Ground-state phase diagram of the Ising model on the Shastry–Sutherland lattice

The infinite Shastry–Sutherland lattice has sites (1,−2), (−2,−1), (2,1), (−1,2), repeated with periods (6,0) and (0,6), with metric R² = x² + y². Each site has a spin σ = ±1, and H = Σ J σᵢσⱼ, counting each pair once, with couplings labelled by symmetry class.

class | R² | example | pairs per site
1 | 8 | (4,−1) to (2,1) | 1/2
2 | 10 | (2,1) to (−1,2) | 2
5 | 34 | (1,−2) to (−4,1) | 2

Bound the ground-state energy per site, E₀, for all real J₁, J₂ and J₅.

With spatial averages C = ⟨σᵢσⱼ⟩, the energy per site is E = (1/2)J₁C₁ + 2J₂C₂ + 2J₅C₅. An inequality that holds in every state of a small cluster can be averaged over all the cluster's symmetry images. That makes it a linear constraint on these moments in any configuration, periodic or not. Below, a, b, c, … are the values on a cluster's sites, in order, and brackets give the classes of their pairs.

On the triangle a (4,−1), b (2,1), c (−1,2) [ab in class 1; bc in 2; ac in 5], ⟨(a−b+c)²⟩ = 3 − 2C₁ − 2C₂ + 2C₅ ≥ 1, as the sum is odd, so L₁ = 1 − C₁ − C₂ + C₅ ≥ 0.
On the sites of L₁, (b+c−a)² ≥ 1 gives L₂ = 1 − C₁ + C₂ − C₅ ≥ 0.
On the triangle a (2,1), b (−1,2), c (1,4) [bc in 1; ab, ac in 2], (b+c−a)² ≥ 1 gives L₃ = 1 + C₁ − 2C₂ ≥ 0.
On (4,−1), (−1,2), (1,4) [bc in 1; ab, ac in 5], (b+c−a)² ≥ 1 gives L₄ = 1 + C₁ − 2C₅ ≥ 0.
On the sites of L₄, (a+b+c)² ≥ 1 gives L₅ = 1 + C₁ + 2C₅ ≥ 0.
On the sites of L₃, (a+b+c)² ≥ 1 gives L₆ = 1 + C₁ + 2C₂ ≥ 0.

These enclose a polytope with 5 vertices. As E is linear, its least value at a vertex bounds E₀ from below.

vertex | k with Lₖ = 0 | C₁ | C₂ | C₅ | E
I | 1, 2, 3, 4 | 1 | 1 | 1 | (J₁ + 4J₂ + 4J₅)/2
II | 1, 2, 5, 6 | 1 | −1 | −1 | (J₁ − 4J₂ − 4J₅)/2
III | 3, 4, 5, 6 | −1 | 0 | 0 | −J₁/2
IV | 1, 3, 5 | 0 | 1/2 | −1/2 | J₂ − J₅
V | 2, 4, 6 | 0 | −1/2 | 1/2 | J₅ − J₂

Periodic structures realize these:
I: σ = +1 everywhere.
II: σ = −1 only where x ≡ 0 mod 2 (4-site cell).
III: σ = −1 only where x ≡ 2 mod 3 (4-site cell).
IV: σ = −1 only where y ≡ 1, 2, 4, 5 mod 12 (8-site cell).
V: σ = −1 only where y ≡ 1, 5, 8, 10 mod 12 (8-site cell).

As all 5 are realized, the bound is always exact. A realized vertex is a ground state wherever no adjacent vertex (in brackets) is lower:
I: J₂ + J₅ ≤ 0 (II), J₁ + 2J₂ + 2J₅ ≤ 0 (III), J₁ + 2J₂ + 6J₅ ≤ 0 (IV), J₁ + 6J₂ + 2J₅ ≤ 0 (V).
II: J₂ + J₅ ≥ 0 (I), 2J₂ + 2J₅ ≥ J₁ (III), 6J₂ + 2J₅ ≥ J₁ (IV), 2J₂ + 6J₅ ≥ J₁ (V).
III: J₁ + 2J₂ + 2J₅ ≥ 0 (I), J₁ ≥ 2J₂ + 2J₅ (II), J₁ + 2J₂ ≥ 2J₅ (IV), J₁ + 2J₅ ≥ 2J₂ (V).
IV: J₁ + 2J₂ + 6J₅ ≥ 0 (I), J₁ ≥ 6J₂ + 2J₅ (II), 2J₅ ≥ J₁ + 2J₂ (III).
V: J₁ + 6J₂ + 2J₅ ≥ 0 (I), J₁ ≥ 2J₂ + 6J₅ (II), 2J₂ ≥ J₁ + 2J₅ (III).

The last table starts from the box in which each moment has its own range, and admits the Lₖ by cluster size. It counts the region's vertices and those that a structure realizes. The searches whose results were kept took 0.3 s.

inequalities | vertices | realized | relative volume
none | 8 | 2 | 6.00
up to 3 sites | 5 | 5 | 1.00